Nine quantum particles joined as a tree with four leaves: bounds from springs

Nine distinguishable particles of mass 1 move in the two-dimensional continuum at zero total momentum. They are bonded along 12, 13, 25, 28, 34, 56, 57, 89, and H = Σpᵢ²/2mᵢ + Σ_bonds v(r), with ħ = 1. Bound the ground-state energy E for v = −1/√r and v = r.

Bounds are rounded outwards (lower ones down, upper ones up), and the constants in their formulas in the safe direction. Percentages come from the printed numbers.

If the kinetic energy is at least Σap², with each p conjugate to its bond, then E is at least the sum of the lowest levels e(a) of ap² + v. The naive split divides each particle's 1/2m equally among its bonds. Any springs kr²/2 on the bonds give a split that wastes nothing: if their ground state has ⟨r²⟩ = D on a bond, then a = kD²/2 and p = Σₗ⟨rₗ·r⟩pₗ/⟨r²⟩ (optimized Hall–Post). In the tables D, a and e are rounded down in turn, and sums count each bond of a row. For k = 1 the normal modes' z = ω² solve (z − 1)(z − 3)(z⁶ − 12z⁵ + 52z⁴ − 100z³ + 85z² − 28z + 3) = 0, and are 0.222, 0.333, 1, 1.19, 2.11, 3, 3.44, 4.70, so Σω = ΣD ≈ 10.35.
bonds | naive a | D | a
12 | 1/4 + 1/6 = 5/12 | 1.239033 | 0.767601
13 | 1/4 + 1/4 = 1/2 | 1.288495 | 0.830109
25 | 1/6 + 1/6 = 1/3 | 1.204471 | 0.725375
28 | 1/6 + 1/4 = 5/12 | 1.251079 | 0.782599
34 | 1/4 + 1/2 = 3/4 | 1.357418 | 0.921291
56, 57 | 1/6 + 1/2 = 2/3 | 1.326143 | 0.879327
89 | 1/4 + 1/2 = 3/4 | 1.354564 | 0.917421

For v = −1/√r, scaling gives e(a) ≥ −0.645655/a^(1/3). The best springs obey k ∝ 1/D^(5/4), solved by iteration (0.09 s) and rounded.
bond | naive e | e at k = 1 | tuned k | D | a | e
12 | −0.8645 | −0.70517 | 0.94 | 1.2831 | 0.7737 | −0.70331
13 | −0.8135 | −0.68700 | 0.84 | 1.4058 | 0.8300 | −0.68703
25 | −0.9312 | −0.71859 | 1 | 1.2216 | 0.7461 | −0.71188
28 | −0.8645 | −0.70063 | 0.91 | 1.3163 | 0.7883 | −0.69894
34 | −0.7107 | −0.66355 | 0.71 | 1.6035 | 0.9127 | −0.66562
56 (×2) | −0.7391 | −0.67394 | 0.77 | 1.5034 | 0.8701 | −0.67631
89 | −0.7107 | −0.66448 | 0.72 | 1.5859 | 0.9054 | −0.66741
Summing over bonds gives E ≥ −6.3733 (naive), −5.48730 (k = 1) and −5.48681 (tuned k). Parabolas α + 0.081 kr²/2 that touch v lie above it, so envelope theory gives Σα + Σω ≤ −6.6908 + 9.4025 × √0.081, and E ≤ −4.0148. A Gaussian with variances sD has ⟨H⟩ ≤ 2.3507/s − 7.5517/s^(1/4), so E ≤ −5.2646 at s = 1.34. Write it as exp(−ρ²/4s). Any function of this hyperradius ρ sees at most −0.58768∇² − 14.802/√ρ in 16 dimensions, the operator that reproduces those terms, so E ≤ −5.2970. On a tree, a product of two-body ground states has no cross terms, so E ≤ 8 e(1) ≤ −5.1652, as e(1) ≤ −0.645654.
Thus −5.48681 ≤ E ≤ −5.2970. Relative to the best upper bound, the three splits fall short by 20%, 3.6% and 3.6%, and the envelope misses by 24%. Tuning the springs closes under 1% of the gap left at k = 1.

For v = r, scaling gives e(a) ≥ 1.73721 a^(1/3). The best springs obey k ∝ 1/√D, solved by iteration (0.08 s) and rounded.
bond | naive e | e at k = 1 | tuned k | D | a | e
12 | 1.297 | 1.59061 | 0.98 | 1.252188 | 0.768307 | 1.59109
13 | 1.378 | 1.63266 | 0.96 | 1.315077 | 0.830125 | 1.63267
25 | 1.204 | 1.56089 | 1 | 1.208680 | 0.730453 | 1.56452
28 | 1.297 | 1.60090 | 0.98 | 1.265062 | 0.784187 | 1.60198
34 | 1.578 | 1.69038 | 0.93 | 1.406399 | 0.919750 | 1.68943
56 (×2) | 1.517 | 1.66431 | 0.94 | 1.366198 | 0.877253 | 1.66300
89 | 1.578 | 1.68801 | 0.93 | 1.402661 | 0.914867 | 1.68644
Summing over bonds gives E ≥ 11.366 (naive), 13.09207 (k = 1) and 13.09213 (tuned k). Parabolas α + 0.881 kr²/2 that touch v lie above it, so envelope theory gives Σα + Σω ≤ 4.745 + 10.119 × √0.881, and E ≤ 14.243. A Gaussian with variances sD has ⟨H⟩ ≤ 2.5298/s + 11.528 √s, so E ≤ 13.142 at s = 0.578. Functions of its hyperradius see at most −0.63245∇² + 2.9274 ρ in 16 dimensions, so E ≤ 13.133. On a tree, a product of two-body ground states has no cross terms, so E ≤ 8 e(1) ≤ 13.898, as e(1) ≤ 1.73722.
Thus 13.09213 ≤ E ≤ 13.133. Relative to the best upper bound, the three splits fall short by 13%, 0.31% and 0.31%, and the envelope misses by 8.5%. Tuning the springs closes under 1% of the gap left at k = 1.